The saturation field of the spin-1 Heisenberg bond-alternating chain with biquadratic exchange

Each cell n ∈ ℤ has spins aₙ and bₙ of length 1 (ħ = 1), and

H = H₀ − h Sᶻ_total, with H₀ = Σₙ [aₙ·bₙ + 0.25 bₙ·aₙ₊₁ − 2 (aₙ·bₙ)² − 0.5 (bₙ·aₙ₊₁)²].

Bracket h_sat, the least h at which the polarized state is a ground state.

Bounds, and their ratios to the one-magnon threshold h₁, are rounded outwards (lower ones down, upper ones up). Those ratios and the excesses come from the printed numbers.

The polarized state has ⟨H₀⟩ = 1 + 0.25 × 1 − 2 × 1 − 0.5 × 1 = −1.25 per cell. A magnon (one spin lowered by a step) of momentum k costs an eigenvalue of h + T, where the Hermitian matrix T has

T_aa = −1.25, T_bb = −1.25, T_ab = 1 + 0.25 e^(−ik).

With u = cos k, det(h + T) = h² − 2.5h − 0.5u + 0.5. This is h(h − 2.5) at k = 0 and (h − 2)(h − 0.5) at k = π. Over all k, the largest root in h occurs at k = 0. Below it a magnon lowers the energy, so h_sat ≥ h₁ = 2.5, where det(h + T) = −0.5(u − 1).

N magnons that change H₀ by E prove h_sat ≥ −E/N. A site named twice is lowered twice. On Bloch sums of the magnon pairs a₁a₁, a₁b₁, b₁b₁ and b₁a₂ with momentum 0, H₀ changes by [[−5, 3, −2.5, 0.75], [3, −3.5, 3, 0], [−2.5, 3, −5, 0.75], [0.75, 0, 0.75, −2.75]], with lowest level at most −10.2972, so h_sat ≥ 5.1486, above h₁. Each row below limits the span from the first magnon to the last, in sites ordered a₁, b₁, a₂, …, which cramps the larger N.

N | greatest span | states | momentum | mean span | h_sat ≥ | above h₁?
2 | 48 | 98 | 0 | 0.3 | 5.15716 | yes
3 | 24 | 648 | 0 | 9.8 | 4.26797 | yes
4 | 12 | 860 | 0 | 6.9 | 5.13035 | yes
5 | 8 | 756 | 0 | 5.8 | 4.53460 | yes
6 | 6 | 432 | 0 | 4.5 | 4.82330 | yes

The two magnons favour a₁a₁ (35%), b₁b₁ (35%) and a₁b₁ (28%), with the rest spread over other configurations.

From above, H is the sum of the translates of

K = a₁·b₁ + (1/4) b₁·a₂ − 2 (a₁·b₁)² − (1/2) (b₁·a₂)² − h[(1/2) (aᶻ₁ + aᶻ₂) + bᶻ₁],

whose polarized state lies below all its states with 1, 2, 3 and 4 magnons beyond h ≈ 3.106, 6.807, 5.011 and 4.027 respectively (no larger number needs more than the highest of these), so h_sat ≤ 6.807. Longer runs of sites, and added terms that cancel between translates, give these upper bounds:

best cluster tried of each length | equal shares | best terms added | excess over 5.15716 | time
a₁b₁a₂ | 6.807 | 5.225 | 1.3% | 0.07 s
a₁…b₂ | 5.400 | 5.1657 | 0.17% | 0.1 s
a₁…a₃ | 6.241 | 5.15776 | 0.012% | 0.2 s
a₁…b₃ | 5.365 | 5.15732 | 0.0031% | 1 s

So 5.15716 ≤ h_sat ≤ 5.15732, which is 2.0 to 2.1 times h₁. The lower bound comes from the row with N = 2 and greatest span 48, and the upper from the row a₁…b₃, by separate certificates that are not printed.

With coupling g on (bₙ·aₙ₊₁)², and 2, 3 and 4 magnons kept within spans of only 32, 16 and 10 sites, which can understate or hide their binding:

g | h₁ | reached at | from 2 to 4 magnons | best upper bound on a₁…b₃
−0.25 | 2.5 | k = 0 | 4.9500 (N = 2) | 4.9502
−0.75 | 2.5 | k = 0 | 5.3817 (N = 2) | 5.3820
−1 | 2.5 | k = 0 | 5.6229 (N = 2) | 5.6231
−1.5 | 2.5 | k = 0 | 6.1491 (N = 2) | 6.1494
−2 | 2.5 | k = 0 | 6.7244 (N = 2) | 6.7246